Three qubits on a triangle with YY coupling, and one mode with anisotropic coupling

With Pauli matrices X, Y, Z and an untruncated oscillator a, in units of a's quantum,
H = 1.5(Z₁ + Z₂) + 3Z₃ + 0.5(Y₁Y₂ + Y₁Y₃ + Y₂Y₃) + a†a + [(0.6(X₁ + X₂ + X₃) + 0.3i(Y₁ + Y₂ + Y₃))a† + h.c.].
Bound the ground energy E from below, by sums of squares and by constraints on the ground state's moments.

Bounds are rounded outwards (lower ones down, upper ones up). Gaps and percentages come from the printed numbers, unless stated otherwise.

H is real and commutes with Z₁Z₂Z₃(−1)^(a†a) and the relabelling (2 → 1, 1 → 2). A Ritz state with up to 16 quanta gives E ≤ −6.64920084, which is S ≈ 0.564 below the uncoupled level at −6.085. Dropping the square A†A with A = 0.6(X₁ + X₂ + X₃) + 0.3i(Y₁ + Y₂ + Y₃) + a leaves −1.35 + 1.86(Z₁ + Z₂) + 3.36Z₃ − 0.72(X₁X₂ + X₁X₃ + X₂X₃) + 0.32(Y₁Y₂ + Y₁Y₃ + Y₂Y₃), so E ≥ −8.7991, a gap of 3.8 S.

Any other squares A†A may be dropped too, if what remains acts on the qubits alone. Letting A combine a, a† and qubit operators of the same symmetry gives −6.7233, closing 97% of that gap. Further terms in A, the best pair first, with the runners-up in brackets:
X₁X₂a and X₁X₂a†: −6.6553, 99.7% closed (in their place, the pair with X₁X₂Z₃a would reach about −6.6660 and that with Z₁Z₂a −6.6681).

Pruned and rounded, such a certificate is H = R + Σ Qᵢⱼvᵢ†vⱼ, with Q positive semidefinite and given by its lower triangle:
v = (X₁ + X₂, i(Y₁ + Y₂), X₃, iY₃, a, a†),
Q = [0.38; −0.36, 0.41; 0.38, −0.4, 0.43; −0.4, 0.44, −0.45, 0.5; 0.26, −0.12, 0.2, −0.16, 0.51; 0.34, −0.42, 0.4, −0.46, 0, 0.49].
Expanding reproduces H's terms with oscillators, here up to adjoints and relabelling:
X₁a: 0.26 + 0.34 = 0.6
iY₁a: 0.12 − 0.42 = −0.3
X₃a: 0.2 + 0.4 = 0.6
iY₃a: 0.16 − 0.46 = −0.3
a†a: 0.51 + 0.49 = 1
What remains is R = −3 + 0.78(Z₁ + Z₂) + 2.1Z₃ − 0.76(X₁X₂ + X₁X₃ + X₂X₃) − 0.32Y₁Y₂ − 0.38(Y₁Y₃ + Y₂Y₃), whose lowest eigenvalue gives E ≥ −6.857. This short version closes 90% of the first gap.

Allowing every A that is linear in the oscillator is the same as minimizing ⟨H⟩ over moments of degree 2 with all ⟨A†A⟩ ≥ 0, and gives −6.649243. An eigenstate also has ⟨[H, O]⟩ = 0, which that optimum violates. Of the most violated cases, these four gain most, with shares from unrounded bounds:
[H, Z₁X₃a] = −0.6Z₁ − 0.3(X₁X₃ − Z₁Z₃) − 0.6iY₁X₃ − 0.6Z₁X₂X₃ − 0.3iZ₁Y₂X₃ − Z₁X₃a + 6iZ₁Y₃a + i(X₁Y₂X₃a − Z₁Y₂Z₃a) + 0.6(X₁X₃a² − X₁X₃a†a − Z₁Z₃a² + Z₁Z₃a†a) − 1.2i(Y₁X₃a² + Y₁X₃a†a) has the mean 0.0015. Imposed alone, it closes 1.6% of what is left.
[H, X₁Y₂Y₃a] = −0.3i(X₁Y₂ + X₁Y₃) − 0.6Y₂Y₃ + 0.6i(X₁Y₂Z₃ + X₁Z₂Y₃) + 0.3Z₁Y₂Y₃ − i(Z₁Y₂a + Z₁Y₃a) − 3i(X₁X₂Y₃a − Y₁Y₂Y₃a) − 6iX₁Y₂X₃a − X₁Y₂Y₃a + 1.2i(X₁Y₂Z₃a² + X₁Y₂Z₃a†a + X₁Z₂Y₃a² + X₁Z₂Y₃a†a) − 0.6(Z₁Y₂Y₃a² − Z₁Y₂Y₃a†a) has the mean 0.0015. Imposed alone, it closes under 1% of what is left.
[H, X₁Z₂Z₃a] = −0.6Z₂Z₃ − 0.3(X₁X₂Z₃ + X₁Z₂X₃ − Z₁Z₂Z₃) − 0.6i(X₁Y₂Z₃ + X₁Z₂Y₃) − X₁Z₂Z₃a + 3iY₁Z₂Z₃a + 0.6(X₁X₂Z₃a² − X₁X₂Z₃a†a + X₁Z₂X₃a² − X₁Z₂X₃a†a − Z₁Z₂Z₃a² + Z₁Z₂Z₃a†a) − 1.2i(X₁Y₂Z₃a² + X₁Y₂Z₃a†a + X₁Z₂Y₃a² + X₁Z₂Y₃a†a) has the mean −9.4e-4. Imposed alone, it closes under 1% of what is left.
[H, X₁Z₂a] = −0.6Z₂ − 0.3(X₁X₂ − Z₁Z₂) − 0.6iX₁Y₂ − 0.6X₁Z₂X₃ − 0.3iX₁Z₂Y₃ − X₁Z₂a + 3iY₁Z₂a + i(X₁X₂Y₃a − Z₁Z₂Y₃a) + 0.6(X₁X₂a² − X₁X₂a†a − Z₁Z₂a² + Z₁Z₂a†a) − 1.2i(X₁Y₂a² + X₁Y₂a†a) has the mean 8.5e-4. Imposed alone, it closes under 1% of what is left.
A ground state has ⟨O†[H, O]⟩ ≥ 0 as well, since O cannot lower its energy. One case limits the fourth moment:
O = a²: ⟨1.2(X₁a†²a + X₂a†²a + X₃a†²a) + 0.6i(Y₁a†²a + Y₂a†²a + Y₃a†²a) + 2a†²a²⟩ ≤ 0.

In the table O runs over the products whose commutator fits the degree, and ⟨Oᵢ†[H, Oⱼ]⟩ is a positive matrix. A row keeps the bound from a subset of its constraints if that came out higher.
constraints | moments | lower bound | gap/S | time
degree 2: squares | 67 | −6.649243 | 7.5e-5 | 10 ms
and [H, O] | 67 | −6.64920114 | 5.3e-7 | 20 ms
and O†[H, O] | 67 | −6.64920114* | 5.3e-7 | 80 ms
degree 4: squares alone | 161 | −6.649243 | 7.5e-5 | 90 ms
and O†[H, O] for O = a² | 161 | −6.649223 | 3.9e-5 | 80 ms
and [H, O] | 161 | −6.64920093 | 1.6e-7 | 90 ms
and O†[H, O] | 161 | −6.64920093* | 1.6e-7 | 2 s
*Proved, but the solver was too inaccurate to tell whether these constraints give more.
Squares of degree 4 alone gain nothing, as their quartic terms cannot cancel. The solver's residuals are bounded with the ground state's ‖aᵏψ‖ ≤ 2.7ᵏ, which follows from taking those powers for O. Maximizing ⟨H⟩ under the last row's constraints gives E ≤ −6.6407 with no trial state.

With ⟨H⟩ held below the Ritz bound, the sixth row encloses these moments of the equal mixture of ground states:
moment | first row's optimum (uncertified) | proved
⟨Z₁⟩ | −0.848 | [−0.8483, −0.8482]
⟨Z₃⟩ | −0.939 | [−0.9394, −0.9393]
⟨Y₁Y₂⟩ | −0.092 | [−0.0920, −0.0918]
⟨Y₁Y₃⟩ | −0.066 | [−0.0664, −0.0663]
⟨X₁a⟩ | −0.408 | [−0.4074, −0.4073]
⟨iY₁a⟩ | 0.141 | [0.1409, 0.1410]
⟨X₃a⟩ | −0.268 | [−0.2672, −0.2671]
⟨iY₃a⟩ | 0.079 | [0.0793, 0.0794]
⟨a²⟩ | 0.542 | [0.5407, 0.5408]